Consistent marginals for the XXZ chain with second-neighbour Ising bonds

Each site n ∈ ℤ has a spin ½, with Pauli matrices Xₙ, Yₙ, Zₙ, and

H = Σₙ [XₙXₙ₊₁ + YₙYₙ₊₁ + 1.5 ZₙZₙ₊₁ + 2 ZₙZₙ₊₂].

Bound the ground-state energy per site, e, by requiring a cluster's density matrix to look translation invariant.

Gaps and percentages come from the printed, rounded numbers, unless stated otherwise.

On sites 1…5, sharing each term equally among its copies gives

K = (1/4) (X₁X₂ + X₂X₃ + X₃X₄ + X₄X₅ + Y₁Y₂ + Y₂Y₃ + Y₃Y₄ + Y₄Y₅) + (3/8) (Z₁Z₂ + Z₂Z₃ + Z₃Z₄ + Z₄Z₅) + (2/3) (Z₁Z₃ + Z₂Z₄ + Z₃Z₅),

whose translates add up to H. The sectors of K begin at −2.4471 for even parity of the number of steps down from all spins up and −2.4471 for odd. So e ≥ −2.448 (bounds are verified and rounded outwards). Averaged over translations, the true state has the same reduced density matrix (marginal) on sites 1…4 and on 2…5, and minimizing ⟨K⟩ under that condition raises the bound to −2.342. To see what matters, each row below requires one more operator to have the same mean on all its copies in the cluster. Each was picked for its gain and simplicity, from up to 13 tried at that step.

operator | copies' means in the previous optimal density matrix | e ≥ | part of the full gain so far | lost if only this row is dropped (from unrounded values)
ZₙZₙ₊₁ | −0.33, −0.13, −0.13, −0.33 | −2.417 | 29% | 29%
XₙXₙ₊₂ | 0.35, 0.77, 0.35 | −2.354 | 89% | 1%
XₙXₙ₊₁ | −0.452, −0.394, −0.394, −0.452 | −2.349 | 93% | 4%
YₙYₙ₊₁ | −0.458, −0.404, −0.404, −0.458 | −2.344 | 98% | 4%
YₙYₙ₊₂ | 0.356, 0.374, 0.356 | −2.343 | 99% | 1%

The multipliers of these conditions add terms that cancel between translates. Rounded, they give the certificate

K′ = 0.16 X₁X₂ + 0.34 X₂X₃ + 0.34 X₃X₄ + 0.16 X₄X₅ + 0.16 Y₁Y₂ + 0.34 Y₂Y₃ + 0.34 Y₃Y₄ + 0.16 Y₄Y₅ + 0.16 Z₁Z₂ + 0.59 Z₂Z₃ + 0.59 Z₃Z₄ + 0.16 Z₄Z₅ + 0.66 Z₁Z₃ + 0.68 Z₂Z₄ + 0.66 Z₃Z₅ − 0.06 X₁X₃ + 0.12 X₂X₄ − 0.06 X₃X₅ − 0.06 Y₁Y₃ + 0.12 Y₂Y₄ − 0.06 Y₃Y₅.

The sectors of K′ begin at −2.34702 for even parity and −2.34702 for odd. So e ≥ −2.348. The last row's −2.343 uses the multipliers before rounding, and the full −2.342 uses all the conditions, in separate certificates.

Matrix-product states of bond dimension χ give e ≤ −2.210 (χ = 2), −2.237 (χ = 4) and −2.238 (χ = 8 to 32). The best product state found has −2.000, so the correlation energy is about 0.238. The table's three lower bounds impose no condition, equal means for the terms of H, and equal marginals. The gap from the third to −2.238 is given relative to the correlation energy.

cluster | states | no condition | terms of H | marginals | gap | time
1, 2, 3 | 8 | −2.638 | −2.638 | −2.638 | 168% | 0.3 s
1…4 | 16 | −3.046 | −2.638 | −2.638 | 168% | 0.03 s
1…5 | 32 | −2.448 | −2.406 | −2.342 | 44% | 0.03 s
1…6 | 64 | −2.706 | −2.342 | −2.326 | 37% | 0.04 s
1…7 | 128 | −2.388 | −2.312 | −2.310 | 30% | 0.3 s

Hence −2.310 ≤ e ≤ −2.238. The lower bound comes from the marginals on sites 1…7, by a separate certificate that is not printed. On sites 1…7, operators outside H close 3% of the gap left at −2.312.

uncertified mean | optimum on 5 spins | on 7 | trial state
XₙXₙ₊₁ | −0.407 | −0.393 | −0.298
YₙYₙ₊₁ | −0.407 | −0.393 | −0.298
ZₙZₙ₊₁ | −0.168 | −0.165 | −0.128
ZₙZₙ₊₂ | −0.638 | −0.638 | −0.725
XₙXₙ₊₂ | 0.333 | 0.297 | 0.148
YₙYₙ₊₂ | 0.333 | 0.297 | 0.148

The optimum has entropy 1.79 bits on sites 1…5 but 2.02 on 1…4, a drop that no translation-invariant state can have. On 1…7 the drop is 0.77 bits.

With coefficient g on O = ZₙZₙ₊₂, equal marginals within sites 1…6 and freshly optimized trial states with χ ≤ 16 give:

g | e ≥ | e ≤ | product state | gap | ⟨O⟩ at the optimum | in the trial state
0.5 | −2.058 | −1.959 | −1.008 | 10% | 0.153 | 0.144
1 | −2.036 | −1.937 | −1.064 | 11% | −0.049 | −0.052
2 | −2.326 | −2.238 | −2.000 | 37% | −0.642 | −0.725
3 | −3.145 | −3.117 | −3.000 | 24% | −0.916 | −0.943
4 | −4.092 | −4.078 | −4.000 | 18% | −0.966 | −0.975